The one-dimensional exponential model of [He–H–H–He]²⁺

Four electrons on a continuous line repel by w(r) = exp(−r/3), in atomic units. Fixed nuclei of charges 2, 1, 1 and 2 at x = −3.75, −2.25, 0.75 and 3.75 attract each with v(x) = −2 exp(−|x + 3.75|/3) − exp(−|x + 2.25|/3) − exp(−|x − 0.75|/3) − 2 exp(−|x − 3.75|/3). E is the lowest singlet, and E′ the lowest triplet. Nuclear repulsion is not included.

Bounds, including those on v and orbital energies, are rounded outwards (lower ones down, upper ones up). Gaps come from the printed numbers.

Cutting the line at ±11 with Neumann conditions can only lower E, and v ≥ −0.268 outside. With one, two, three or four electrons out there, their repulsion dropped and the rest bounded as below, the energy is at least −6.492 − 0.268 = −6.760, −4.734 − 2 × 0.268 = −5.270, −2.616 − 3 × 0.268 = −3.420 or −4 × 0.268 = −1.072. So a lower bound for |x| < 11 holds on the whole line, up to −6.760.

At the nuclei, v(−3.75) = −2 − exp(−0.5) − exp(−1.5) − 2 exp(−2.5) = −2.994, v(−2.25) = −2 exp(−0.5) − 1 − exp(−1) − 2 exp(−2) = −2.852, v(0.75) = −2 exp(−1.5) − exp(−1) − 1 − 2 exp(−1) = −2.550 and v(3.75) = −2 exp(−2.5) − exp(−2) − exp(−1) − 2 = −2.667. Inside the cuts, orbitals 1 to 6 have energies of at least −2.616, −2.327, −2.145, −1.897, −1.539, −1.249. Dropping w gives E ≥ −2 × 2.616 − 2 × 2.327 = −9.886.

A preliminary trial state gives E ≤ −7.79. Bazley's inequality w ≥ P[P(w + c)⁻¹P]⁻¹P − c holds for any projection P and shift c > 0. If P keeps the orbital products with energy under the cutoff −7.79 + 6c, all others stay at or above −7.79, and a finite matrix gives the bound. Projected singly, the pairs in the orbitals (1,1,2,2), even or odd under exchange, would trade means for harmonic means:
pair | number | ⟨w⟩ | 1/⟨1/(w + 0.1)⟩ − 0.1
(1,1) even | 1 | 0.699 | 0.641
(1,2) odd | 3 | 0.316 − 0.038 ≈ 0.278 | 0.224
(1,2) even | 1 | 0.316 + 0.038 ≈ 0.354 | 0.253
(2,2) even | 1 | 0.552 | 0.424
First order is about −9.886 + 0.699 + 3 × 0.278 + 0.354 + 0.552 ≈ −7.447. The cutoff −7.19 keeps 161 singlets and gives −7.804. The best trial state's main configurations in the first eight orbitals have these uncertified weights.
orbitals | energy | in that matrix's lowest state | in the best trial state
(1,1,2,2) | −2 × 2.616 − 2 × 2.327 = −9.886 | 0.5341 | 0.5346
(1,1,2,3) | −2 × 2.616 − 2.327 − 2.145 = −9.704 | 0.2930 | 0.2912
(1,1,2,4) | −2 × 2.616 − 2.327 − 1.897 = −9.456 | 0.0581 | 0.0576
(1,2,2,3) | −2.616 − 2 × 2.327 − 2.145 = −9.415 | 0.0387 | 0.0379
(1,1,2,5) | −2 × 2.616 − 2.327 − 1.539 = −9.098 | 0.0129 | 0.0128
(1,1,2,6) | −2 × 2.616 − 2.327 − 1.249 = −8.808 | 0.0099 | 0.0102
(1,2,2,4) | −2.616 − 2 × 2.327 − 1.897 = −9.167 | 0.0079 | 0.0080
all others | – | 0.0454 | 0.0477

Rayleigh–Ritz with walls at ±11 gives upper bounds, and gaps are relative to w's effect, 2.09.
c | cutoff | Neumann states | lower | upper | gap | time
0.1 | −7.19 | 161 | −7.8034 | −7.7979 | 0.26% | 70 ms
0.3 | −5.99 | 534 | −7.8010 | −7.7987 | 0.11% | 0.20 s
0.5 | −4.79 | 1361 | −7.8001 | −7.7989 | 0.057% | 0.94 s
So −7.8001 ≤ E ≤ −7.7989. Removing electrons in turn (the least spin is lowest, by Lieb–Mattis) leaves [He–H–H–He]³⁺ in [−6.49134, −6.49076], costing 1.30756 to 1.30934, then [He–H–H–He]⁴⁺ in [−4.73346, −4.73344], costing 1.75730 to 1.75790, then [He–H–H–He]⁵⁺ in [−2.61594, −2.61593], costing 2.11750 to 2.11753.

The same method encloses the other state.
state | bound without w (inside the cuts) | main orbitals and weight | lower | upper | minus E
lowest triplet | −9.704 | (1,1,2,3), 63% | −7.6538 | −7.6520 | [0.1451, 0.1481]

Moving the four nuclei gives:
spacings | nuclear repulsion | that plus E | E′ − E
0.5, 2, 2 | 5.5221 | [−4.0578, −4.0562] | [0.3174, 0.3214]
1, 2.5, 2.5 | 4.2788 | [−4.3213, −4.3188] | [0.2131, 0.2176]
1.5, 3, 3 | 3.36197 | [−4.4382, −4.4369] | [0.1451, 0.1481]
2, 3.5, 3.5 | 2.6739 | [−4.4852, −4.4821] | [0.1004, 0.1060]
3, 4.5, 4.5 | 1.7422 | [−4.4814, −4.4786] | [0.0507, 0.0565]
So along this path the total has a local minimum between (1.5, 3, 3) and (3, 4.5, 4.5).